An exciton moving across a magnetic field

An electron and a hole with mass ratio m_h/m_e = 3 have pseudomomentum K = 2 across a field B = 2, which puts their guiding centres K/B = 1 apart. In units with reduced mass and Coulomb coupling 1, their relative motion has H = ½(p + A)² + 0.375(x − 1)² + 0.375y² − 1/r, with A = (−½y, ½x, 0). Enclose E, the lowest level with even parity under z → −z, in the 3D continuum.

Bounds, including intermediate ones, are rounded outwards (lower ones down, upper ones up). Gaps and percentages come from the printed numbers.

Expanded, H = H₀ − 1/r with H₀ = ½p² + ½ρ² − 0.75x + ½L_z + 0.375, where ρ² = x² + y². Its normal modes have Ω⁴ − 2.5Ω² + 0.5625 = 0, or Ω = 0.5 and 1.5, and motion along z is free. So its spectrum in the sector starts at E₀ = 1.

By the diamagnetic inequality, 0.36(p + A)² − 1/r ≥ −0.5/0.72. The rest of H is at least 0.4791, so E ≥ −0.2154. Giving 0.25p² to the attraction puts its level n = 1 at −0.5/0.5. Then H₀ − 0.25p² has Ω⁴ − 1.5Ω² + 0.0625 = 0, or Ω = 0.20711 and 1.2071; and a classical minimum of −0.1875, so it's at least 0.5196. Together, E ≥ −0.4804. From above, the trial function e^(−λr) with nℓ, m = 1s, 0 has ⟨H⟩ = 0.5λ² − λ + 0.375 + 1/λ², and λ = 1.5 gives E ≤ 0.4445.

To prove E ≥ ε, show that H − ε has no negative eigenvalue. For a share t of the kinetic energy, write H − ε = [t(p² + λ²)/2 − 1/r] + W. The bracket is diagonal in the Sturmians, which are Coulomb functions with the common exponent λ and ⟨1/r⟩ = 1. Its entries are tλn − 1, with n = radial nodes + ℓ + 1, so only the first few are negative. If W ≥ 0, then W ≥ WP(PWP)⁻¹PW for any projector P (Aronszajn), and with P on a few Sturmians that leaves a finite matrix. For one function φ, with w = ⟨s, Wφ⟩ on each Sturmian s, the determinant changes sign, so that one negative eigenvalue is lifted, if ⟨φ, Wφ⟩ + Σw²/(tλn − 1) < 0. Sturmians left out of a table have w = 0.

Take t = 0.39, λ = 1.8 and ε = 0.04. Then H₀ − 0.195p² has Ω⁴ − 1.72Ω² + 0.1296 = 0, or Ω = 0.281025 and 1.28102; and a classical minimum of −13/128, so it's at least 0.67946. That is at least ε + tλ²/2 = 0.6718, so W ≥ 0. For the single Sturmian φ with nℓ, m = 1s, 0, which L_z annihilates,
  Wφ = [1.098/r − 1.285 + ½ρ² − 0.75x]φ.
The table has each operator's element between s and φ at λ = 1. By scaling, w is their sum with the weights −1.285/1.8 ≈ −0.71389, 0.5/1.8³ ≈ 0.085734 and −0.75/1.8² ≈ −0.23148, plus 1.098 for s = φ.
s (nℓ, m) | overlap | ρ² | x | w | tλn − 1 | w²/(tλn − 1)
1s, 0 | 1 | 2 | 0 | 0.5556 | −0.298 | −1.036
2s, 0 | −√2/2 | −3√2 | 0 | 0.1411 | 0.404 | 0.04928
2p, 1 | 0 | 0 | −1 | 0.2315 | 0.404 | 0.1327
2p, −1 | 0 | 0 | 1 | −0.2315 | 0.404 | 0.1327
3s, 0 | 0 | 2√3 | 0 | 0.2970 | 1.106 | 0.07975
3p, 1 | 0 | 0 | 1/2 | −0.1157 | 1.106 | 0.01210
3p, −1 | 0 | 0 | −1/2 | 0.1157 | 1.106 | 0.01210
3d, 0 | 0 | −√6 | 0 | −0.2100 | 1.106 | 0.03987
4s, 0 | 0 | −1 | 0 | −0.08573 | 1.808 | 0.0041
4d, 0 | 0 | 1 | 0 | 0.08573 | 1.808 | 0.0041
The last column and ⟨φ, Wφ⟩ = 0.5556 add up to −0.014 < 0. That lifts the bracket's only negative entry, so E ≥ 0.04.

Now P takes all Sturmians with n ≤ N. The upper bound is Rayleigh–Ritz's in the same shells, with its own λ, and both are checked in interval arithmetic.
N | functions | λ | t | lower | upper | gap/binding | seconds, given λ
1 | 1 | 1.9 | 0.36 | 0.04 | 0.45 | 0.51 | 0.02
2 | 4 | 2.3 | 0.26 | 0.118 | 0.270 | 0.19 | 0.02
3 | 10 | 2.3 | 0.25 | 0.157 | 0.219 | 0.076 | 0.02
5 | 35 | 2.3 | 0.24 | 0.1830 | 0.1917 | 0.011 | 0.02
7 | 84 | 3 | 0.156 | 0.18723 | 0.18863 | 0.0017 | 0.1
10 | 220 | 3 | 0.156 | 0.188070 | 0.188153 | 1.0e-4 | 0.5
14 | 560 | 3 | 0.156 | 0.1881201 | 0.1881233 | 3.9e-6 | 4
The binding energy obeys 0.8118767 ≤ E₀ − E ≤ 0.8118799, and relative gaps use its lower end. The earlier lower bounds fall short of the best upper one by 50% (diamagnetic inequality), 82% (shared kinetic energy) and 18% (one-function projection).

Perturbation theory from −1/2 adds 1.375 at first order, and −43/12 (ℓ = 0), −81/64 (ℓ = 1) and −5/6 (ℓ = 2) at second order. Its total, −4.81, is below the best lower bound by 616% of the binding energy.

Keeping only the lowest angular momenta, at N = 10 and the same λ, with t searched afresh:
max ℓ | its weight in ψ at N = 14 (uncertified) | lower | upper
0 | 0.8311 | 0.01 | 0.39
1 | 0.1330 | 0.155 | 0.233
2 | 0.0259 | 0.177 | 0.204
3 | 0.0076 | 0.1853 | 0.1927
4 | 0.0015 | 0.1867 | 0.1901

The best Ritz function's moments (uncertified), with the first trial's in brackets, are ⟨1/r⟩ ≈ 1.21 (1.50), ⟨x²⟩ ≈ 0.657 (0.444), ⟨y²⟩ ≈ 0.363 (0.444), ⟨z²⟩ ≈ 0.747 (0.444), ⟨x⟩ ≈ 0.482 (0) and ⟨L_z⟩ ≈ −0.122 (0).

Varying m_h/m_e, which leaves E₀ the same:
m_h/m_e | binding at least | at most
1.25 | 0.78414 | 0.78417
2 | 0.79446 | 0.79448
3 | 0.81187 | 0.81188
5 | 0.84384 | 0.84386

The sector's lowest level of H + gx is concave in g, and its slope is the mean ⟨x⟩. So the chords between lower bounds at ±g and E ≤ 0.1881233 enclose that mean.
g | lower at g | lower at −g | mean ≥ | ≤
0.2 | 0.2680630 | 0.0717005 | 0.39 | 0.59
0.02 | 0.1975910 | 0.1782881 | 0.473 | 0.492
0.002 | 0.1890832 | 0.1871528 | 0.4799 | 0.4853
The exciton's velocity is dE/dK = 0.375·(1 − ⟨x⟩), so 0.1930 ≤ dE/dK ≤ 0.1951, against 0.375 without the field.